The equation of state of the Hubbard model on the dimerized zigzag ladder

Spin-½ electrons move on an infinite one-dimensional lattice with sites A and B in each cell. Each cell's bonds, with the far end's cell offset in brackets, are of three types:
  α (strong): A–B, with t = 1
  β (weak): B–A(1), with t = 0.5
  γ (second neighbours): A–A(1), B–B(1), with t = 0.25
Each site has four bonds.

  H = −Σ_bonds t T_ij + Σ_sites U d_i,

with T_ij = Σ_σ (c†_iσ c_jσ + h.c.), n_i = n_i↑ + n_i↓ and d_i = n_i↑ n_i↓. Here U = 4. Let e(n) be the ground-state energy per site at n electrons per site. What do bounds on it prove about the chemical potential, the charge gap at n = 1/2 and phase separation?

Bounds are rounded outwards (lower ones down, upper ones up), and the lines' intercepts down; a tiny safety margin can shift even round values. Percentages come from the printed numbers.

Lower bounds come from Anderson's argument. In a symmetry-averaged state equivalent terms have equal means, so one cell of H − μ Σ n_i has the same mean as any cluster operator h with the same total coefficient for each type of term. That mean is at least the lowest level of h over all particle numbers. All sites are equivalent. The coefficients are optimized on the sites A0 B0 A1 B1, and then on A0 B0 A1 B1 A2 B2 A3 B3, there with T_ij and S_i·S_j allowed on further pairs (S_i the spin at i), in 8 s a point. Sites are named by position, so B1 is site B of cell 1. Upper bounds are from matrix-product states of bond dimension up to 56. The gap between the two is given relative to the energy that the upper bound gains over uncorrelated sites, filled at random so as to minimize just the on-site terms.

At n = 1/2, with sites numbered from 1 as listed, the coefficients on four sites, at μ = 0, round to
  h = −(T_12 + T_34)/2 − 0.5 T_23 − 0.5(T_13 + T_24)/2 + 2.55(d_1 + d_4)/2 + 5.45(d_2 + d_3)/2 − 0.26(n_1 + n_4)/2 + 0.26(n_2 + n_3)/2.
With 0, 1, 2, … electrons the lowest levels are about 0.00, −1.01, −1.700, −1.652, −1.14, 0.30, 1.80, 4.62, 8.00. The proved minimum gives e ≥ −1.6997/2 ≥ −0.8499.

The table's other lower bounds, including all those on 8 sites, come from separate certificates that are not shown. Unless stated otherwise, what follows uses the better lower bound in each row. Each certificate holds at every density, as a line of slope μ below e(n).
n | lower bound, 4 sites | lower bound, 8 sites | upper bound | uncorrelated sites | gap | the better bound's line
1/4 | −0.5001 | −0.4707 | −0.4500 | 0 | 4.6% | −0.089 − 1.527n
1/2 | −0.8499 | −0.7326 | −0.7020 | 0 | 4.4% | −0.4831 − 0.499n
3/4 | −0.7678 | −0.7090 | −0.6805 | 0 | 4.2% | −1.162 + 0.604n
1 | −0.4768 | −0.4519 | −0.4513 | 0 | 0.13% | −3.2019 + 2.75n
7/6 | 0.1042 | 0.1548 | 0.1607 | 0.6667 | 1.2% | −4.1351 + 3.677n
5/4 | 0.4000 | 0.4630 | 0.4721 | 1.0000 | 1.7% | −4.2233 + 3.749n
3/2 | 1.4409 | 1.4660 | 1.4683 | 2.0000 | 0.43% | −5.3125 + 4.519n
5/3 | 2.2916 | 2.3013 | 2.3035 | 2.6667 | 0.61% | −6.0671 + 5.021n
7/4 | 2.7187 | 2.7204 | 2.7244 | 3.0000 | 1.5% | −6.1329 + 5.059n
Exactly, e(0) = 0 and e(2) = 4.

Since e is convex, its slopes on either side of n lie between those of any chords to a lower and a higher density. The best chords give:
  n = 1/4: μ ≥ (−0.4707 − 0)/0.25 ≥ −1.89 and μ ≤ (−0.7020 + 0.4707)/0.25 ≤ −0.92
  n = 1/2: μ ≥ (−0.7326 + 0.4500)/0.25 ≥ −1.14 and μ ≤ (−0.6805 + 0.7326)/0.25 ≤ 0.21
  n = 3/4: μ ≥ (−0.7090 + 0.7020)/0.25 ≥ −0.03 and μ ≤ (−0.4513 + 0.7090)/0.25 ≤ 1.04
  n = 1: μ ≥ (−0.4519 + 0.6805)/0.25 ≥ 0.91 and μ ≤ (0.1607 + 0.4519)/(1/6) ≤ 3.68
  n = 7/6: μ ≥ (0.1548 + 0.4513)/(1/6) ≥ 3.63 and μ ≤ (0.4721 − 0.1548)/(1/12) ≤ 3.81
  n = 5/4: μ ≥ (0.4630 + 0.4513)/0.25 ≥ 3.65 and μ ≤ (1.4683 − 0.4630)/0.25 ≤ 4.03
  n = 3/2: μ ≥ (1.4660 − 0.4721)/0.25 ≥ 3.97 and μ ≤ (2.3035 − 1.4660)/(1/6) ≤ 5.03
  n = 5/3: μ ≥ (2.3013 − 1.4683)/(1/6) ≥ 4.99 and μ ≤ (2.7244 − 2.3013)/(1/12) ≤ 5.08
  n = 7/4: μ ≥ (2.7204 − 1.4683)/0.25 ≥ 5.00 and μ ≤ (4 − 2.7204)/0.25 ≤ 5.12
The charge gap at n = 1/2, the jump of the slope, is at most 0.21 + 1.14 = 1.35. Chords cannot show that it is positive.

If two densities coexist, e is linear between them. That rules out these pairs, and any that enclose them:
  0 and 1/2: mixed with weights 1/2 and 1/2, they have energy at least −0.3663, but e(1/4) ≤ −0.4500;
  1/4 and 3/4: mixed with weights 1/2 and 1/2, they have energy at least −0.5899, but e(1/2) ≤ −0.7020;
  1/2 and 1: mixed with weights 1/2 and 1/2, they have energy at least −0.5923, but e(3/4) ≤ −0.6805;
  3/4 and 7/6: mixed with weights 2/5 and 3/5, they have energy at least −0.1908, but e(1) ≤ −0.4513;
  7/6 and 3/2: mixed with weights 3/4 and 1/4, they have energy at least 0.4826, but e(5/4) ≤ 0.4721;
  5/4 and 5/3: mixed with weights 2/5 and 3/5, they have energy at least 1.5659, but e(3/2) ≤ 1.4683;
  5/3 and 2: mixed with weights 3/4 and 1/4, they have energy at least 2.7259, but e(7/4) ≤ 2.7244.

At a given μ the density minimizes e − μn. A line a + sn and a trial value Φ of e − μn then require a + (s − μ)n ≤ Φ.
  At μ = 0 the state with n = 1/2 reaches −0.7020, so n ≥ (−0.7020 + 0.4831)/(−0.499) ≥ 0.43 and n ≤ (−0.7020 + 1.1620)/0.604 ≤ 0.77.
  At μ = 1 the state with n = 1 reaches −1.4513, so n ≥ (−1.4513 + 1.1620)/(0.604 − 1) ≥ 0.73 and n ≤ (−1.4513 + 3.2019)/(2.75 − 1) ≤ 1.01.
  At μ = 2.5 the state with n = 1 reaches −2.9513, so n ≥ (−2.9513 + 1.1620)/(0.604 − 2.5) ≥ 0.94 and n ≤ (−2.9513 + 3.2019)/(2.75 − 2.5) ≤ 1.01.
  At μ = 3.5 the state with n = 1 reaches −3.9513, so n ≥ (−3.9513 + 3.2019)/(2.75 − 3.5) ≥ 0.99 and n ≤ (−3.9513 + 4.1351)/(3.677 − 3.5) ≤ 1.04.